Order of two Bloch levels at Γ in a rectangular lattice with plane group pg

A particle in the infinite continuum has H = −∇² + V, with

V = −0.5 C₁ + 0.5 C₂ − 0.6 C₃
C₁ = cos x
C₂ = sin x cos y
C₃ = sin 2x sin y

The coordinates are the phases bᵢ·r of the cell's reciprocal basis, so ∇² = ∂x² + 2∂y², with energies in units of ħ²b₁²/2m. Reciprocal vectors G = (h, j) have integer entries, and |G|² = h² + 2j².

At Bloch vector k = (0, 0), sector A is odd under (x, y) → (−x, y + π). Sector B is even under (−x, y + π). Bound their lowest levels, E_A and E_B, and Δ = E_B − E_A.

Bounds are rounded outwards (lower ones down, upper ones up). Percentages, and bounds on Δ for this V, come from the printed numbers.

Term by term V ≥ −(0.5×1 + 0.5×1 + 0.6×1) = −1.6, and subdividing the cell proves V ≥ v = −1.06.

Sector A has symmetrized waves of kinetic energy 1, 2, 2, …, of which nine are needed.

function | kinetic energy t | mean square
f₁ = sin x | 1 | 1/2
f₂ = cos y | 2 | 1/2
f₃ = cos x cos y | 3 | 1/4
f₄ = cos x sin y | 3 | 1/4
f₅ = sin 2x | 4 | 1/2
f₆ = cos 2x cos y | 6 | 1/4
f₇ = sin x cos 2y | 9 | 1/4
f₈ = cos 3x sin y | 11 | 1/4
f₉ = sin 2x sin 2y | 12 | 1/4

C₁f₁ = (1/2) f₅
C₂f₁ = (1/2) f₂ − (1/2) f₆
C₃f₁ = (1/2) f₄ − (1/2) f₈
Vf₁ = 0.25 f₂ − 0.3 f₄ − 0.25 f₅ − 0.25 f₆ + 0.3 f₈
C₁f₂ = f₃
C₂f₂ = (1/2) f₁ + (1/2) f₇
C₃f₂ = (1/2) f₉
Vf₂ = 0.25 f₁ − 0.5 f₃ + 0.25 f₇ − 0.3 f₉

So f₁ has energy θ = 1, and squared couplings (after normalization) w₂ = 0.25² = 0.0625, w₄ = 0.3²/2 = 0.045, w₅ = 0.25² = 0.0625, w₆ = 0.25²/2 = 0.03125 and w₈ = 0.3²/2 = 0.045. Orthogonal to f₁ and f₂, H ≥ t + v ≥ 2 − 1.06 = 0.94. So E = 0.854 is a lower bound if the Schur complement of H − E on f₁ and f₂ is nonnegative. Each other function lowers that by at most the product of its couplings over t + v − E, which leaves 1/2 × [[a, b], [b, c]], with
a = 0.146 − 0.045/1.086 − 0.0625/2.086 − 0.03125/4.086 − 0.045/9.086 ≥ 0.062
c = 1.146 − 0.125/1.086 − 0.03125/7.086 − 0.045/10.086 ≥ 1.022
b = 0.25
As a > 0 and ac ≥ b², E_A ≥ 0.854. From above, f₁ + u f₂ has energy (1 + 0.5 u + 2 u²)/(1 + u²), and u = −0.24 gives E_A ≤ 0.941.

Sector B starts at t = 0, 1, 3, …, of which eight are needed.

function | t | mean square
g₁ = 1 | 0 | 1
g₂ = cos x | 1 | 1/2
g₃ = sin x sin y | 3 | 1/4
g₄ = sin x cos y | 3 | 1/4
g₅ = cos 2x | 4 | 1/2
g₆ = sin 2x sin y | 6 | 1/4
g₇ = sin 2x cos y | 6 | 1/4
g₈ = sin 3x sin y | 11 | 1/4

C₁g₁ = g₂
C₂g₁ = g₄
C₃g₁ = g₆
Vg₁ = −0.5 g₂ + 0.5 g₄ − 0.6 g₆
C₁g₂ = (1/2) g₁ + (1/2) g₅
C₂g₂ = (1/2) g₇
C₃g₂ = (1/2) g₃ + (1/2) g₈
Vg₂ = −0.25 g₁ − 0.3 g₃ − 0.25 g₅ + 0.25 g₇ − 0.3 g₈

Here θ = 0, and w₂ = 0.5²/2 = 0.125, w₄ = 0.5²/4 = 0.0625 and w₆ = 0.6²/4 = 0.09. Keeping g₁ and g₂, with E = −0.161 below 3 − 1.06:
a = 0.161 − 0.0625/2.101 − 0.09/5.101 ≥ 0.1136
c = 0.5805 − 0.0225/2.101 − 0.03125/3.101 − 0.015625/5.101 − 0.0225/10.101 ≥ 0.5544
b = −0.25
As a > 0 and ac ≥ b², E_B ≥ −0.161. From above, g₁ + u g₂ has energy (−0.5 u + 0.5 u²)/(1 + 0.5 u²), and u = 0.45 gives E_B ≤ −0.112.

So far −1.102 ≤ Δ ≤ −0.966, which already puts B lower. Now let P project on a sector's n functions of least kinetic energy, listed above or not. Ritz's upper bound ignores the rest. Schur's lower bound keeps the couplings to them, but lowers V to −1.06 among them. Aronszajn's lowers W = V + 1.06 ≥ 0 to WP(PWP)⁻¹PW, and also bounds the second level, which Temple's inequality needs.

sector | n | Ritz (upper) | Schur | Aronszajn | Temple | (upper − best lower)/splitting | time
A | 1 | 1.00 | 0.68 | 0.72 | no bound | 27% | 3 ms
A | 3 | 0.941 | 0.844 | 0.862 | 0.686 | 7.7% | 3 ms
A | 8 | 0.8889 | 0.8834 | 0.8835 | 0.8378 | 0.52% | 3 ms
A | 18 | 0.884040 | 0.884001 | 0.884001 | 0.883381 | 0.0038% | 4 ms
A | 42 | 0.88400365 | 0.88400363 | 0.88400363 | 0.88400351 | 1.9×10⁻⁶% | 6 ms
B | 1 | 0.00 | −0.41 | −0.34 | −0.83 | 33% | 3 ms
B | 4 | −0.131 | −0.152 | −0.151 | −0.215 | 1.9% | 3 ms
B | 9 | −0.14733 | −0.14800 | −0.14798 | −0.15288 | 0.063% | 3 ms
B | 21 | −0.1479304 | −0.1479332 | −0.1479332 | −0.1479828 | 0.00027% | 4 ms

Hence −1.03193685 ≤ Δ ≤ −1.03193403, and B is lower. Among all the levels at this k (uncertified), E_A is band 2 and E_B is band 1.

First-order perturbation theory gives Δ = −1. Second order gives 1 − 0.0625/1 − 0.045/2 − 0.0625/3 − 0.03125/5 − 0.045/10 ≈ 0.883417 for A, which is provably too low, by about 0.057% of |Δ|. For B it gives 0 − 0.125/1 − 0.0625/3 − 0.09/6 ≈ −0.160833, which is provably too low, by about 1.3% of |Δ|.

By Hellmann–Feynman, ⟨C⟩ is a level's slope in that term's amplitude. Every term has mean 0 in f₁ and g₁. The means in the converged states are uncertified, and the last column is proved.

term | mean in state A | in state B | Δ without the term
C₁ | 0.10 | 0.41 | [−0.946, −0.945]
C₂ | −0.25 | −0.07 | [−1.08, −1.07]
C₃ | 0.09 | 0.05 | [−1.05, −1.04]